Bosons with frustrated hopping on the checkerboard lattice at fixed chemical potential: moment bootstrap

Each site of the infinite checkerboard lattice (a square lattice with both diagonals in every second square) holds any number of bosons, n = b†b. A site has 4 square bonds and 2 diagonal bonds.
H = Σ_square (b_i†b_j + h.c.) + Σ_diagonal (b_i†b_j + h.c.) + 10 Σ n_i(n_i − 1) − 8 Σ n_i.
Bound e, the lowest energy per site over all particle numbers.

Bounds and proved ranges are rounded outwards (lower ends down, upper ends up). Gaps come from the rounded bounds.

For a first lower bound, dropping (b_i + b_j)†(b_i + b_j) ≥ 0 from every bond leaves 10n(n − 1) − 14n on each site. For n = 0, 1, 2, … this convex function starts 0, −14, −8, 18, so e ≥ −14.

Trial states give the upper bounds −8 from mean-field theory, which has n = 1; −8.227 from a product of clusters of 4 sites.

The bootstrap works with the moments of a large periodic lattice's ground state, which stays a ground state when averaged over the space group, complex conjugation and the global phase. Let 1 be a neighbour of site 0 across a square bond and 2 be a neighbour across a diagonal bond, and average over the choices. Then
e = −8⟨n⟩ + 10⟨b†²b²⟩ + 4⟨b₀†b₁⟩ + 2⟨b₀†b₂⟩.
Minimizing this under constraints that the ground state obeys gives a lower bound. For any operators O, the matrix ⟨O†O′⟩ is positive (positivity), and ⟨[H, O]⟩ = 0 (stationarity). As no O can lower the energy, the matrix G(O, O′) = ½⟨O†[H, O′] + O′†[H, O]⟩ is positive too (stability). For example,
G(b, b) = 8⟨n⟩ − 20⟨b†²b²⟩ − 4⟨b₀†b₁⟩ − 2⟨b₀†b₂⟩
G(b†, b†) = −8 + 32⟨n⟩ + 20⟨b†²b²⟩ + 4⟨b₀†b₁⟩ + 2⟨b₀†b₂⟩
G(n, n) = −4⟨b₀†b₁⟩ − 2⟨b₀†b₂⟩
G(b², b²) = −4⟨b†²b²⟩ − 40⟨b†³b³⟩ − 8⟨b₀†²b₀b₁⟩ − 4⟨b₀†²b₀b₂⟩
G(b†b², b†b²) = −12⟨b†²b²⟩ − 52⟨b†³b³⟩ − 20⟨b†⁴b⁴⟩ − 8⟨b₀†²b₀b₁⟩ − 4⟨b₀†²b₀b₂⟩ − 4⟨b₀†³b₀²b₁⟩ − 2⟨b₀†³b₀²b₂⟩
G(b†², b†²) = 8 + 256⟨n⟩ + 244⟨b†²b²⟩ + 40⟨b†³b³⟩ + 16⟨b₀†b₁⟩ + 8⟨b₀†b₂⟩ + 8⟨b₀†²b₀b₁⟩ + 4⟨b₀†²b₀b₂⟩
G(b, b†b²) = −12⟨b†²b²⟩ − 20⟨b†³b³⟩ − 4⟨b₀†²b₀b₁⟩ − 2⟨b₀†²b₀b₂⟩

The first rung is positivity for the operators 1, b₀², b₀³, and b, b† and n on site 0 and its 6 neighbours. Later rungs add stationarity and stability, which grow with the moments in use, and these groups of operators with their adjoints (not counting any that the first rung has):
hops (12 operators): b_i†b_j, n_j on bonds at site 0
far (32 operators): b within two steps
cubics (62 operators): b_i, n_i b_i, n_i b_j, b_i†b_j² on the hops' bonds
pairs (25 operators): b_i², b_i b_j there
quartics (37 operators): b_i†²b_i², b_i†²b_i b_j, n_i n_j there
integers: ⟨O†(n₀ − m)(n₀ − m − 1)O′⟩ is positive, for m = 0…3 and O of degree 2 or less
Each dual certificate is checked in interval arithmetic. Its residual is controlled by a priori bounds ⟨b†ᵏbᵏ⟩ ≤ 1.7, 1.2, 0.56, 0.39, … for k = 1, 2, …, which follow from G(bᵏ, bᵏ) ≥ 0.

Each row keeps the earlier constraints. Where there was a choice, the first column shows the gap that each candidate would leave, and the best was taken. Gaps to −8.227 are relative to the size of the best trial state's hopping energy, which is 0.399.
gap if added | added | moments | largest matrix | e ≥ | gap | seconds (other candidates excluded)
– | first rung | 15 | 8 | −10.001 | 445% | 0.04
– | stationarity and stability | 28 | 8 | −10.001 | 445% | 0.04
hops 159%, far 445%, cubics 149%, pairs 445%, quartics 445%, integers 445% | cubics | 142 | 38 | −8.823 | 149% | 0.1
hops 91%, far 144%, pairs 146%, quartics 88%, integers 78% | integers | 252 | 38 | −8.540 | 78% | 0.3
hops 76%, far 73%, pairs 78%, quartics 78% | far | 364 | 54 | −8.517 | 73% | 0.8
hops 70%, pairs 71%, quartics 71% | hops | 429 | 54 | −8.506 | 70% | 2
pairs 70%*, quartics 66% | quartics | 1562 | 57 | −8.490 | 66% | 12
– | pairs | 1562 | 57 | −8.489 | 66% | 17
The last rung has 159 stationarity equations. Its gap is 134% without stability, 83% without cubics, 71% without far, 70%* without quartics, 69% without hops and still 66% without any one of integers, stationarity or pairs. An asterisk means that the solver stalled short of the optimum, and the entry is the best that was certified with those constraints or some of them.

Some optimal moments of the first and last rungs follow. They are uncertified, and quantities at an optimum use their unrounded values. Extremizing a moment on the last rung, with the energy held below the best trial state's, proves a range for it. A dash marks a first-rung moment that isn't in e, or a range that wasn't calculated.
moment | first rung | last rung | proved range
⟨n⟩ | 1.000 | 1.000 | 0.959 to 1.008
⟨b†²b²⟩ | 0.000 | 0.039 | 0.024 to 0.047
⟨b₀†b₁⟩ | −0.33 | −0.15 | −0.21 to −0.07
⟨b₀†b₂⟩ | −0.333 | −0.148 | –
⟨n₀n₁⟩ | – | 0.994 | –
⟨b†³b³⟩ | – | 0.0003 | –
At the last optimum, G(b, b†b²)² ≤ G(b, b) G(b†b², b†b²) reads 0.0462² ≤ 8.09 × 0.385. The bounds leave open whether the density is exactly 1. In all, −8.489 ≤ e ≤ −8.227. Fitted to the last rung's moments, the operator A ≈ b₀ + 10.8n₀b₀ + 1.35 Σ_square b_j + 1.38 Σ_diagonal b_j − 0.19n₀ Σ_square b_j − 0.22n₀ Σ_diagonal b_j + 0.75 Σ_square n_j b_j + 0.65 Σ_diagonal n_j b_j has ⟨A†A⟩ = 0.0031 before rounding, against 1.0 for its first term alone, so its square is a nearly tight constraint.

With stationarity, stability, cubics, integers and far added, at other chemical potentials:
coefficient of Σ n | e ≥ | trial state's e | ⟨n⟩
−3 | −3.52 | −3.22 | 0.83 to 1.02
−13 | −13.54 | −13.22 | 0.974 to 1.073
−18 | −19.40 | −18.55 | 1.01 to 1.77